Six neutrons in the 0j15/2 shell with a Gaussian force: bounds on the lowest I = 9 level

Six neutrons occupy one j = 15/2 orbit, a finite basis of 16 states. In MeV,
H = −2 n₀ − 1.48 n₂ − 0.81 n₄ − 0.36 n₆ − 0.07 n₈ + 0.16 n₁₀ + 0.43 n₁₂ + 0.94 n₁₄,
where n_J counts the pairs of angular momentum J = 0, 2, …, 14. The pair energies come, scaled and rounded, from an attraction ∝ exp(−r²/μ²) in even partial waves, and a repulsion half as strong in odd ones, with μ = 1.5 in units of the oscillator length. Bound E, the lowest of the 19 levels with total spin I = 9.

Bounds are rounded outwards (lower ones down, upper ones up), and the certificate's collected terms down. Gaps and percentages come from the printed numbers.

⟨H⟩ depends only on the mean n_J ≥ 0, so minimizing it under any conditions that every state obeys bounds E from below. There are 6·5/2 = 15 pairs, so E ≥ 15·(−2) = −30. Written as a sum over pairs, I² fixes X = 6 n₂ + 20 n₄ + 42 n₆ + 72 n₈ + 110 n₁₀ + 156 n₁₂ + 210 n₁₄ at I(I + 1) + 6·4·j(j + 1) = 90 + 1530 = 1620. These sum rules give −7.32, at n₀ = 51/7 and n₁₄ = 54/7.

The square of the rank-k multipole operator (k = 2, …, 15) can't be negative. Recoupled into pairs, it is G_k = 6 + 2 Σ R_k(J) n_J ≥ 0, with R_k(J) = −16{15/2 15/2 J; 15/2 15/2 k} (a 6j symbol). With v particles unpaired (the seniority), the quasi-spin Casimir gives n₀ = (6 − v)(12 − v)/32. The levels divide into 5 with v = 4 and 14 with v = 6, so n₀ ≤ 1/2.

Of these 15 inequalities the minimum violates eight. Each step imposes the violated one that raises the bound most. Only the closest runners-up are named, and bounds come from the unrounded minima.
1. G₁₅ ≈ 6 − 2 n₀ − 1.3725 n₂ − 0.5635 n₄ − 0.1342 n₆ − 0.0175 n₈ − 0.0011 n₁₀ − 3×10⁻⁵ n₁₂ − 2×10⁻⁷ n₁₄ is −8.57 there. Imposing G₁₅ ≥ 0 gives E ≥ −2.37, at n₀ ≈ 2.84, n₆ ≈ 2.43 and n₁₂ ≈ 9.73. In its place, G₃ (which was −13) would give −2.40, n₀ ≤ 1/2 would give −4.28 and G₇ (which was −11) would give −4.91.
2. G₃ = 6 − (881790 n₀ + 642694 n₂ + 194470 n₄ − 236642 n₆ − 400722 n₈ − 164970 n₁₀ + 294294 n₁₂ + 248430 n₁₄)/440895 is −4.9 there. Imposing G₃ ≥ 0 gives E ≥ −1.99, at n₀ ≈ 2.996, n₁₀ ≈ 7.512, n₁₂ ≈ 2.772 and n₁₄ ≈ 1.720. In its place, n₀ ≤ 1/2 would give −2.31, G₉ (which was −5.6) would give −2.32 and G₇ (which was −5.6) would give −2.35.
3. Imposing n₀ ≤ 1/2 gives E ≥ −1.50, at n₀ = 1/2, n₂ ≈ 3.63, n₁₀ ≈ 6.84 and n₁₄ ≈ 4.03. In its place, G₁₁ (which was −5.0) would give −1.73.
4. G₅ = 6 − (25194 n₀ + 9386 n₂ − 8758 n₄ − 7462 n₆ + 6738 n₈ + 4914 n₁₀ − 9438 n₁₂ + 11154 n₁₄)/12597 is −3.94 there. Imposing G₅ ≥ 0 gives E ≥ −1.27, at n₀ = 1/2, n₂ ≈ 3.08, n₁₀ ≈ 6.60, n₁₂ ≈ 2.53 and n₁₄ ≈ 2.29. In its place, G₁₀ (which was −1.1) would give −1.47.
5. G₁₀ = 6 + (1560090 n₀ − 747270 n₂ + 527850 n₄ − 449190 n₆ + 474810 n₈ − 515014 n₁₀ − 244902 n₁₂ − 12054 n₁₄)/780045 is −1.14 there. Imposing G₁₀ ≥ 0 gives E ≥ −1.24, at n₀ = 1/2, n₂ ≈ 3.09, n₈ ≈ 0.744, n₁₀ ≈ 5.46, n₁₂ ≈ 2.72 and n₁₄ ≈ 2.49.
Now all 15 hold, and G₁₅ is no longer tight. For a certificate, subtract the conditions with rounded multipliers, collect terms, and give all 15 pairs the lowest coefficient:
H ≥ H − 0.2801 G₃ − 0.301 (1/2 − n₀) − 0.05921 G₅ − 0.02388 G₁₀ − 0.01057 (X − 1620)
≥ 14.7937 − 1.0682 n₀ − 1.0682 n₂ − 0.9552 n₄ − 0.9757 n₆ − 1.0685 n₈ − 1.0687 n₁₀ − 1.0689 n₁₂ − 1.0691 n₁₄
≥ 14.7937 − 15·1.0691 ≥ −1.25. The unrounded certificate, which isn't printed, proves the stronger −1.24.
Leaving out one group at a time, the linear program falls to −4.28 without the odd-rank G_k, to −1.53 without seniority and to −1.27 without the even-rank G_k.

Trial states in this sector bound E from above. One of greatest G₂, with n_J ≈ 0.10, 1.55, 1.52, 2.15, 2.12, 1.50, 1.90, 4.17, gives E ≤ 0.35. The best I = 9 vector in 218 determinants (50 ms), with n_J ≈ 0.39, 1.35, 1.46, 1.02, 1.78, 3.06, 3.19, 2.75, gives E ≤ 0.00. The best vector's excess of 1.25 MeV over −1.25 comes from the certificate's terms (multiplier times value in the unrounded state), led by 0.2801·2.24 for G₃ (50%), 0.05921·3.65 for G₅ (17%), 0.1139·1.46 for n₄ (13%), 0.0934·1.02 for n₆ (8%) and 0.02388·3.92 for G₁₀ (7%). The other 5% is rounding and smaller terms.

For O of the form a†a†a† (T1) or a†a†a (T2), the three-body terms of O†O + OO† ≥ 0 cancel, which leaves 40 matrix conditions on the n_J, of size ≤ 8. Step 5 violates 18, above all T2 at rank 9/2. That one implies −57 n₀ − 71 n₂ + 113 n₄ + 111 n₆ − 31 n₈ − 12 n₁₀ + 81 n₁₂ − 43 n₁₄ ≥ 0, where step 5 has −223, and this cut alone gives −1.08. With all 40, a minimum (uncertified) has n_J ≈ 0.50, 2.29, 0.50, 0.53, 1.73, 3.29, 3.83, 2.33.
conditions | E ≥ | gap | time
sum rules | −7.32 | 311% | <1 ms
linear program | −1.24 | 53% | 3 ms
+ T1 | −1.21 | 51% | 30 ms
+ T2 | −0.74 | 31% | 80 ms
Gaps to the upper bound are shares of the 2.35 MeV of binding below 2.35, the mean energy of all states. So −0.74 ≤ E ≤ 0.00 MeV, with the lower bound from the T2 row, whose own certificate isn't printed.

Nearby spins have these numbers of levels, two lower bounds and upper bound.
I | levels | linear program | + T1, T2 | E ≤
5 | 13 | −1.87 | −1.32 | −0.63
6 | 22 | −1.95 | −1.58 | −0.82
7 | 17 | −1.60 | −1.07 | −0.26
8 | 23 | −1.63 | −1.27 | −0.46
9 | 19 | −1.24 | −0.74 | 0.00
10 | 24 | −1.23 | −0.87 | −0.12
11 | 18 | −0.80 | −0.31 | 0.24
12 | 23 | −0.74 | −0.39 | 0.15
A further trial vector, of unrestricted spin, puts the ground state at or below −2.31. Run on all 30 possible spins, listed or not, the linear program leaves I = 0 or 2 for it, the least bound among the rest being −2.19 at I = 4. Adding T1 and T2 proves that I = 0, the least bound among the rest being −2.19 at I = 4, where only the linear program was run.